Bounds on LiHe₂H⁶⁺ (60° rhombus, R = 1.25 bohr) carried over from other molecules

Two electrons move in the continuum around fixed nuclei: Li, He(1), H and He(2) go round a rhombus of side R, whose angle at Li is 60°, where R = 1.25. In atomic units Ĥ = h₁ + h₂ + 1/r₁₂, with h = −∇²/2 − 3/r_Li − 2/r_He(1) − 1/r_H − 2/r_He(2). Energies omit the nuclear repulsion, 2·2/1.25 + 4/1.25 + 2·6/1.25 + 3/2.165 ≈ 17.386. The point group is C2v, with Li at (0, 0, 0.81), He(1) at (0, 0.63, −0.27), H at (0, 0, −1.35) and He(2) at (0, −0.63, −0.27). How well do certified results for other charges and sizes bound the energy E of its lowest singlet and triplet, with no new integral?

Bounds are rounded outwards (lower ones down, upper ones up), with L/κ and its weighted sum rounded down and the cost of missing charge up. Percentages come from the printed numbers.

Let another molecule have the certified lower bound L, and fit on some of these centres when enlarged κ times. Scaling gives κT − ΣZ/r + 1/r₁₂ ≥ L/κ with its charges Z, where T is the kinetic energy. Averaging over equivalent placings shares those charges out. From a library of solved molecules of comparable charge and size, a linear program picks some, with weights w that use no more repulsion than Ĥ has (Σw ≤ 1), and leave a share t = 1 − Σwκ ≥ 0 of T. If charges totalling z are missing once w is rounded down, they and tT are bounded like a hydrogenic atom, which costs z²/t for singlets and 5z²/(8t) for triplets. Then E is at least Σ wL/κ less that cost. Each row names a molecule, its charges and the centres that it is put on, and κ is the first two centres' distance here over that in the molecule (rounded up if irrational).

singlets of diatomics | L | κ | Z at Li | Z at He(1) | Z at H | L/κ | w
Li₂⁴⁺ (3, 3) on Li, H | −10.670 | 2.165064/3 ≈ 0.72169 | 3 | 0 | 3 | −14.785 | 0.267
B₂⁸⁺ (5, 5) on Li, He(1) | −34.558 | 1.25/1 = 1.25 | 5 | 2.5 | 0 | −27.647 | 0.4
B₂⁸⁺ (5, 5) on He(1), He(2) | −34.558 | 1.25/1 = 1.25 | 0 | 5 | 0 | −27.647 | 0.2
C₂¹⁰⁺ (6, 6) on Li, H | −44.857 | 2.165064/1.25 ≈ 1.73206 | 6 | 0 | 6 | −25.899 | 0.032
weighted sum |  | 0.99811715 | 2.993 | 2 | 0.993 | −21.3646 | 0.899

With z = 0.007 + 0.007 and t = 0.00188285, E ≥ −21.3646 − 0.1041 = −21.4687.

singlets of up to three centres | L | κ | Z at Li | Z at He(1) | Z at H | L/κ | w
BeLiH⁶⁺ (4, 1, 3) on Li, He(1), H | −19.264 | 1.25/1 = 1.25 | 4 | 0.5 | 3 | −15.412 | 0.018
BeLiHe⁷⁺ (4, 2, 3) on Li, He(1), H | −23.862 | 1.25/0.8 = 1.5625 | 4 | 1 | 3 | −15.272 | 0.306
Be₂Li⁹⁺ (4, 3, 4) on Li, He(1), H | −30.427 | 1.25/0.8 = 1.5625 | 4 | 1.5 | 4 | −19.474 | 0.006
He₃⁴⁺ (2, 2, 2) on Li, He(1), He(2) | −8.049 | 1.25/2 = 0.625 | 2 | 2 | 0 | −12.879 | 0.331
Li₃⁷⁺ (3, 3, 3) on Li, He(1), He(2) | −17.318 | 1.25/1.5 = 5/6 | 3 | 3 | 0 | −20.782 | 0.337
weighted sum |  | 4789/4800 | 2.993 | 1.997 | 0.996 | −16.3340 | 0.998

With z = 0.007 + 2·0.003 + 0.004 and t = 11/4800, E ≥ −16.3340 − 0.1262 = −16.4602.

singlets of up to four centres | L | κ | Z at Li | Z at He(1) | Z at H | L/κ | w
He₄⁶⁺ (2, 2, 2, 2) on Li, He(1), H, He(2) | −10.002 | 1.25/2 = 0.625 | 2 | 2 | 2 | −16.004 | 4/33
LiHeH₂⁵⁺ (3, 1, 2, 1) on Li, He(1), H, He(2) | −12.630 | 1.25/1.25 = 1 | 3 | 1 | 2 | −12.630 | 3/22
LiHeH₂⁵⁺ (3, 2, 1, 1) on Li, He(1), H, He(2) | −13.531 | 1.25/1.25 = 1 | 3 | 1.5 | 1 | −13.531 | 16/33
Li₃⁷⁺ (3, 3, 3) on Li, He(1), He(2) | −17.318 | 1.25/1.5 = 5/6 | 3 | 3 | 0 | −20.782 | 3/22
Be₃¹⁰⁺ (4, 4, 4) on Li, He(1), He(2) | −38.735 | 1.25/0.8 = 1.5625 | 4 | 4 | 0 | −24.791 | 4/33
weighted sum |  | 1 | 3 | 2 | 1 | −16.0616 | 1

No charge is missing, so E ≥ −16.0616. From above, the library's best singlet trial function for this shape, that of LiHeH₂⁵⁺ (3, 2, 1, 1) on Li, He(1), H, He(2), with κ = 1, has T ≤ 6.594, 1/r₁₂ ≤ 1.322 and Σ1/r ≥ 4.674 at Li, 2.249 at He(1), 1.114 at H and 1.809 at He(2), so E ≤ 6.594 + (1.322 − 3·4.674 − 2·2.249 − 1.114 − 2·1.809) ≤ −15.336.

triplets of diatomics | L | κ | Z at Li | Z at He(1) | Z at H | L/κ | w
LiHe³⁺ (3, 2) on Li, H | −7.841 | 2.165064/3 ≈ 0.72169 | 3 | 0 | 2 | −10.865 | 0.029
BeLi⁵⁺ (4, 3) on Li, H | −14.909 | 2.165064/2.5 ≈ 0.86603 | 4 | 0 | 3 | −17.216 | 0.313
B₂⁸⁺ (5, 5) on Li, He(1) | −34.001 | 1.25/1 = 1.25 | 5 | 2.5 | 0 | −27.201 | 0.331
B₂⁸⁺ (5, 5) on He(1), He(2) | −34.001 | 1.25/1 = 1.25 | 0 | 5 | 0 | −27.201 | 0.234
weighted sum |  | 0.9982464 | 2.994 | 1.9975 | 0.997 | −21.0723 | 0.907

With z = 0.006 + 2·0.0025 + 0.003 and t = 0.0017536, E ≥ −21.0723 − 0.0699 = −21.1422.

triplets of up to three centres | L | κ | Z at Li | Z at He(1) | Z at H | L/κ | w
He₃⁴⁺ (2, 2, 2) on Li, He(1), H | −7.241 | 1.25/2 = 0.625 | 2 | 1 | 2 | −11.586 | 0.16
Li₃⁷⁺ (3, 3, 3) on Li, He(1), H | −15.716 | 1.25/1.5 = 5/6 | 3 | 1.5 | 3 | −18.860 | 0.06
BeHe₂⁶⁺ (4, 2, 2) on Li, He(1), H | −17.838 | 1.25/1 = 1.25 | 4 | 1 | 2 | −14.271 | 0.25
He₃⁴⁺ (2, 2, 2) on Li, He(1), He(2) | −7.643 | 1.25/2 = 0.625 | 2 | 2 | 0 | −12.229 | 0.31
Be₃¹⁰⁺ (4, 4, 4) on Li, He(1), He(2) | −35.182 | 1.25/0.8 = 1.5625 | 4 | 4 | 0 | −22.517 | 0.22
weighted sum |  | 1 | 3 | 2 | 1 | −15.2979 | 1

No charge is missing, so E ≥ −15.2979.

triplets of up to four centres | L | κ | Z at Li | Z at He(1) | Z at H | L/κ | w
He₄⁶⁺ (2, 2, 2, 2) on Li, He(1), H, He(2) | −9.590 | 1.25/2 = 0.625 | 2 | 2 | 2 | −15.344 | 5/18
LiHeH₂⁵⁺ (3, 2, 1, 1) on Li, He(1), H, He(2) | −12.393 | 1.25/1.25 = 1 | 3 | 1.5 | 1 | −12.393 | 4/9
BeHe₂⁶⁺ (4, 2, 2) on Li, He(1), He(2) | −18.946 | 1.25/1 = 1.25 | 4 | 2 | 0 | −15.157 | 1/6
Be₃¹⁰⁺ (4, 4, 4) on Li, He(1), He(2) | −35.182 | 1.25/0.8 = 1.5625 | 4 | 4 | 0 | −22.517 | 1/9
weighted sum |  | 1 | 3 | 2 | 1 | −14.7983 | 1

No charge is missing, so E ≥ −14.7983. From above, the library's best triplet trial function for this shape, that of LiHeH₂⁵⁺ (3, 2, 1, 1) on Li, He(1), H, He(2), with κ = 1, has T ≤ 7.383, 1/r₁₂ ≤ 0.757 and Σ1/r ≥ 3.876 at Li, 2.879 at He(1), 1.386 at H and 1.756 at He(2), so E ≤ 7.383 + (0.757 − 3·3.876 − 2·2.879 − 1.386 − 2·1.756) ≤ −14.144.

Solving this system directly shows the losses. In brackets is each bound's distance from the direct upper bound, relative to the ionization energy (the ion's ground energy, from a separate trial function, less this level's upper bound: −8.447 + 15.497 = 7.050 for ¹A₁, −8.447 + 14.363 = 5.916 for ³A₁):

spin | direct enclosure | direct, without electron repulsion | carried lower bounds | carried upper bound
singlet | [−15.4980341, −15.4979430] | −16.904 (20%) | −21.4687 (85%), −16.4602 (14%), −16.0616 (8.0%) | −15.336 (2.3%)
triplet | [−14.3634797, −14.3634120] | −15.168 (14%) | −21.1422 (115%), −15.2979 (16%), −14.7983 (7.4%) | −14.144 (3.7%)

The carried bounds alone put the triplet at least 0.5377 above the singlet.